Exact dimer ground states of the spin-(5/2, 5/2, ½, ½) orthogonal-dimer chain

Each cell n ∈ ℤ has spins aₙ, bₙ, cₙ and dₙ of lengths 5/2, 5/2, ½ and ½ (ħ = 1), in that order. With Tₙ = aₙ + bₙ and Uₙ = cₙ + dₙ,

H = D + λV, D = Σₙ [0.5 Tₙ² + 0.5 Uₙ²], V = Σₙ [dₙ·Tₙ₊₁ + cₙ·Tₙ].

Singlets on these dimers have energy 0. Bracket the range −λ₋ ≤ λ ≤ λ₊ in which no state is lower.

Bounds are rounded outwards (lower ones down, upper ones up), but values after ≈ are rounded to the nearest.

If C is a spin, or a sum of spins, outside a dimer of total spin T, and has length at most ℓ, then −r T²/2 ≤ C·T ≤ ℓ T²/2, with r = 1 for ℓ = ½ and ℓ + 1 otherwise, the triplet being the worst case. H ≥ 0 as long as each dimer's term in D pays for its terms in λV.

For λ > 0, the terms of V, grouped by dimer, obey (dₙ₋₁ + cₙ)·Tₙ ≥ −2 Tₙ²/2, so λ₊ ≥ 1/2. H is also the sum of the translates of

0.5 T₂² + 0.25 U₁² + 0.25 U₂² + λ[d₁·T₂ + c₂·T₂],

which on c₁…d₂ first turns negative at |λ| = 0.8571 for total spin 0, 0.8052 for 1, 1.1926 for 2 and 1.6400 for 3 (and no sooner for any other), so λ₊ ≥ 0.805.

Any state with ⟨λV⟩ < 0 wins once |λ| > ⟨D⟩/|⟨V⟩|. Trial states that gained little or nothing are left out. As a product state that repeats every two cells, couple a₁ + c₁ (spin 3) with b₁ to total spin ½, pointing up, so that ⟨a₁·b₁⟩ = −25/3, ⟨b₁·c₁⟩ = −5/3, ⟨aᶻ₁⟩ = 10/9, ⟨cᶻ₁⟩ = 2/9 and ⟨bᶻ₁⟩ = −5/6; couple d₁ + a₂ (spin 3) with b₂ to total spin ½, pointing down, so that ⟨d₁·b₂⟩ = −5/3, ⟨a₂·b₂⟩ = −25/3, ⟨dᶻ₁⟩ = −2/9, ⟨aᶻ₂⟩ = −10/9 and ⟨bᶻ₂⟩ = 5/6; point c₂ up and d₂ down. Per cell this has ⟨D⟩ = 659/648 and ⟨V⟩ = −5/9, so λ₊ ≤ 659/360 ≈ 1.8306. The best state of a finite run, with singlets elsewhere, gives λ₊ ≤ 1.5616 on a₁…d₁ (total spin 1) and 1.0307 on c₁…d₂ (1). Matrix-product states of bond dimension χ give λ₊ ≤ 1.4309/1.5064 ≤ 0.9499 (χ = 8) and 1.5136/1.8475 ≤ 0.8193 (χ = 16). Optimally weighted clusters of up to 7 spins add nothing visible to 0.805. So 0.805 ≤ λ₊ ≤ 0.8193. The upper bound comes from the state with χ = 16, by a separate certificate that is not printed.

For λ < 0, the terms of −V, grouped by dimer, obey −(dₙ₋₁ + cₙ)·Tₙ ≥ −Tₙ²/2, so λ₋ ≥ 1. H is also the sum of the translates of

0.5 T₂² + 0.25 U₁² + 0.25 U₂² + λ[d₁·T₂ + c₂·T₂],

which on c₁…d₂ first turns negative at |λ| = 1.3000 for total spin 1, 1.6116 for 2, 1.8284 for 3 and 2.0000 for 4 (and no sooner for any other), so λ₋ ≥ 1.3.

As a product state that repeats every cell, point a₁, b₁, c₁, d₁ up. Per cell this has ⟨D⟩ = 16 and ⟨V⟩ = 5, so λ₋ ≤ 16/5. Finite runs give λ₋ ≤ 2.5616 on a₁…d₁ (total spin 1) and 1.5235 on c₁…d₂ (1). Matrix-product states give λ₋ ≤ 1.30447/0.94267 ≤ 1.3839 (χ = 8), 1.27622/0.93750 ≤ 1.3614 (χ = 16) and 1.27293/0.94013 ≤ 1.354 (χ = 32). Optimally weighted clusters of up to 7 spins add nothing visible to 1.3. So 1.3 ≤ λ₋ ≤ 1.354. The upper bound comes from the state with χ = 32, by a separate certificate that is not printed.